Beyond T2 with three-electron density matrices: GeH₃⁻ with Ge–H at 3.2 Å, (8e, 7o)

The model geometry is C3v, with these bond lengths in Å: each Ge–H 1.62. Angle: H1–Ge–H2 92°. From there Ge–H1, Ge–H2 and Ge–H3 are set to 3.2 Å, the pieces moving rigidly. H is the Coulomb Hamiltonian of 8 electrons in the 7 natural orbitals of a ¹A′ CASSCF/cc-pVDZ solution, with 14 inner orbitals (10 a′, 4 a″) kept full. This finite model is defined by its integrals in double precision, and its lower bounds say nothing about the continuum.

Orbitals (Cs labels; main atomic weights):
1 (a′): Ge 4s
2 (a′): σ(Ge–H1); H1 1s 41%, Ge 4p 37%
3 (a″): σ(Ge–H2, Ge–H3); H2/H3 1s 61%, Ge 4p 37%
4 (a′): σ(Ge–H); H 1s 60%, Ge 4p 38%
5 (a′): σ*(Ge–H); Ge 4p 59%, H 1s 38%
6 (a′): σ*(Ge–H1); Ge 4p 61%, H1 1s 25%
7 (a″): σ*(Ge–H2, Ge–H3); Ge 4p 61%, H2/H3 1s 38%

The determinant Φ with occupations |2222000⟩ lies at −2076.6642 hartree. E is H's lowest singlet eigenvalue, in millihartree (mEh) from there, and −E will be called the correlation energy. How much of the gap that the two-electron conditions leave do the four three-electron conditions close, and which of them matter?

Energy bounds are rounded outwards (lower ones down, upper ones up). The gaps and percentages that follow come from the printed numbers, except the last sentence's shares, which are rounded to add up to 100%.

⟨H⟩ is linear in the one- and two-electron density matrices (the moments), so its minimum under conditions that every state obeys is a lower bound, here certified in interval arithmetic. The minimizing moments are called the optimum. With annihilators a, occupations n = a†a and their total N, ⟨B†B⟩ ≥ 0 for any linear combination B of monomials aa (D), a†a† (Q) or a†a (G). For aaa (T1) or a†aa (T2), the three-electron terms cancel in ⟨B†B + BB†⟩ ≥ 0. The moments are spin-invariant, and obey the sum rules ⟨X(N − 8)⟩ = ⟨XS_z⟩ = 0 for X = 1 or a†a.

Full CI (260 ¹A′ functions) gives a state Ψ with the leading weights |2222000⟩ 0.563, |2211101⟩ 0.067, |2121110⟩ 0.067, |2022020⟩ 0.048, |2202002⟩ 0.048, |2112011⟩ 0.035. With such a weight, Φ may lie well above the Hartree–Fock determinant, which would make relative gaps look smaller. Ψ proves E ≤ −195.4564 and is numerically exact, so a lower bound's gap to that is its own slack. With two-electron moments alone:
conditions | E ≥ | gap | gap over −E | seconds
DQG | −205.70 | 10.2436 | 5.2% | 0.3
DQG+T1 | −200.88 | 5.4236 | 2.8% | 0.5
DQG+T1+T2 | −196.226 | 0.7696 | 0.39% | 2.7

T1 and T2 each ask only that a sum of two squares be positive. With three-electron moments as further unknowns, each square can be held positive alone: ⟨B†B⟩ ≥ 0 for B of type aaa (D3) and a†a†a† (Q3), which add up to T1, and a†aa (E3) and a†a†a (F3), which add up to T2. The sum rules, now also with X = a†a†aa, tie the 56 electron triples to the 28 pairs. The unknowns grow from 365 to 3,903, and the new conditions are matrices of these sizes, by spatial symmetry.
operators | a′ | a″
D3, Q3, spin 1/2 | 60 | 52
D3, Q3, spin 3/2 | 15 | 20
E3, F3, spin 1/2 | 185 | 158
E3, F3, spin 3/2 | 75 | 72

Each line below adds some of them to DQG+T1+T2. An eigenvalue is the least value of a condition's mean square over B with coefficients of norm 1, and the last column has those below −10⁻⁵ of the conditions left out, at the optimum found. That optimum is uncertified. Its three-electron moments do not enter ⟨H⟩ and need not be unique, so one violated inequality can sometimes be mended at no cost, even where the whole condition cannot.
added | E ≥ | gap over −E | share of the DQG+T1+T2 gap closed | seconds | eigenvalues
D3 and Q3 | −196.221 | 0.39% | 0.6% | 51 | E3 −0.021, F3 −0.021
E3 | −195.740 | 0.15% | 63% | 53 | D3 −0.00010, Q3 −0.0029, F3 −0.0042
F3 | −195.6249 | 0.086% | 78% | 62 | D3 −0.00067, Q3 −0.00003, E3 −0.0013
E3 and F3 | −195.5481 | 0.047% | 88% | 65 | D3 −0.00003, Q3 −0.00003
all four | −195.5443 | 0.045% | 89% | 68 | –

With D3 and Q3, the optimum violates F3, for example on orbitals 2 [σ(Ge–H1)], 3 [σ(Ge–H2, Ge–H3)] and 4 [σ(Ge–H)]. Take B₁ = a†₂↑a†₃↑a₃↓ and B₂ = a†₃↑a†₄↑a₃↓.
rounded mean of | Ψ | optimum
B₁†B₁ = (1−n₂↑)(1−n₃↑)n₃↓ = n₃↓ − n₂↑n₃↓ − n₃↑n₃↓ + n₂↑n₃↑n₃↓ | 0.0075 | 0.0041
B₂†B₂ = (1−n₃↑)n₃↓(1−n₄↑) | 0.0048 | 0.0008
B₁†B₂ = (1−n₃↑)n₃↓a†₄↑a₂↑ | −0.0039 | −0.0052
In the last column the cross term's size exceeds the Cauchy–Schwarz limit √(0.0041×0.0008) = 0.0018. For B = B₁ + B₂, ⟨B†B⟩ = 0.0041 + 0.0008 − 2×0.0052 = −0.0055, against 0.0045 in Ψ. T2 lets this pass, because the optimum's ⟨BB†⟩ is about 0.032, which makes up for it. Imposing this 2×2 block alone gives E ≥ −196.218, closing 0.4% of the gap of that rung.

With E3, the optimum violates F3, for example on orbitals 1 [Ge 4s], 2 [σ(Ge–H1)], 3 [σ(Ge–H2, Ge–H3)], 4 [σ(Ge–H)], 5 [σ*(Ge–H)], 6 [σ*(Ge–H1)] and 7 [σ*(Ge–H2, Ge–H3)]. Take B₁ = a†₃↑a†₇↑a₁↓, B₂ = a†₂↑a†₆↑a₁↓, B₃ = a†₁↑a†₅↑a₄↓ and B₄ = a†₁↑a†₄↑a₅↓.
rounded mean of | Ψ | optimum
B₁†B₁ = n₁↓(1−n₃↑)(1−n₇↑) = n₁↓ − n₁↓n₃↑ − n₁↓n₇↑ + n₁↓n₃↑n₇↑ | 0.05600 | 0.05557
B₂†B₂ = n₁↓(1−n₂↑)(1−n₆↑) | 0.05599 | 0.05556
B₃†B₃ = (1−n₁↑)n₄↓(1−n₅↑) | 0.00152 | 0.00139
B₄†B₄ = (1−n₁↑)(1−n₄↑)n₅↓ | 0.00033 | 0.00065
B₁†B₂ = n₁↓a†₂↑a†₆↑a₇↑a₃↑ | −0.01502 | −0.01456
B₁†B₃ = a†₁↓a₇↑a₃↑a†₁↑a†₅↑a₄↓ = a†₁↑a†₁↓a†₅↑a₇↑a₄↓a₃↑ | 0.00420 | 0.00395
B₁†B₄ = a†₁↓a₇↑a₃↑a†₁↑a†₄↑a₅↓ = a†₁↑a†₁↓a†₄↑a₇↑a₅↓a₃↑ | 0.00219 | 0.00089
B₂†B₃ = a†₁↓a₆↑a₂↑a†₁↑a†₅↑a₄↓ = a†₁↑a†₁↓a†₅↑a₆↑a₄↓a₂↑ | 0.00420 | 0.00395
B₂†B₄ = a†₁↓a₆↑a₂↑a†₁↑a†₄↑a₅↓ = a†₁↑a†₁↓a†₄↑a₆↑a₅↓a₂↑ | 0.00219 | 0.00089
B₃†B₄ = −(1−n₁↑)a†₄↑a†₄↓a₅↓a₅↑ | 0.00059 | 0.00088
For B = B₁ + B₂ − 10B₃ + 10B₄, the last column gives ⟨B†B⟩ = 0.05557 + 0.05556 + 100×0.00139 + 100×0.00065 − 2×0.01456 − 20×0.00395 + 20×0.00089 − 20×0.00395 + 20×0.00089 − 200×0.00088 = −0.01239, against 0.06855 in Ψ. T2 lets this pass, because the optimum's ⟨BB†⟩ is about 48, which makes up for it. Imposing this 4×4 block alone gains next to nothing.

The optima can be compared with Ψ. In this selection, n with no arrow counts both spins, and S is an orbital's spin.
rounded mean of | Ψ | all four | DQG+T1+T2 | DQG
n₁ | 1.994 | 1.994 | 1.993 | 1.979
n₂, n₃ | 1.665 | 1.664 | 1.663 | 1.654
n₄ | 1.661 | 1.661 | 1.660 | 1.654
n₅ | 0.340 | 0.341 | 0.342 | 0.353
n₆, n₇ | 0.338 | 0.338 | 0.340 | 0.354
a†₆↑a†₆↓a₂↓a₂↑ | −0.236 | −0.236 | −0.235 | −0.265
a†₅↑a†₅↓a₄↓a₄↑ | −0.200 | −0.200 | −0.199 | −0.234
a†₇↑a†₇↓a₄↓a₄↑ | −0.078 | −0.077 | −0.077 | −0.068
S₅·S₆ | −0.066 | −0.066 | −0.068 | −0.070
S₃·S₄ | −0.066 | −0.066 | −0.068 | −0.066

So −195.5443 ≤ E ≤ −195.4564. The three-electron conditions divide the gap by about 0.7696/0.0879 = 8.8, for 25 times the run time. What is left is the sum of the certificate's squares in Ψ. In the one found, before rounding, E3 holds 53%, F3 holds 45% and the others 2%.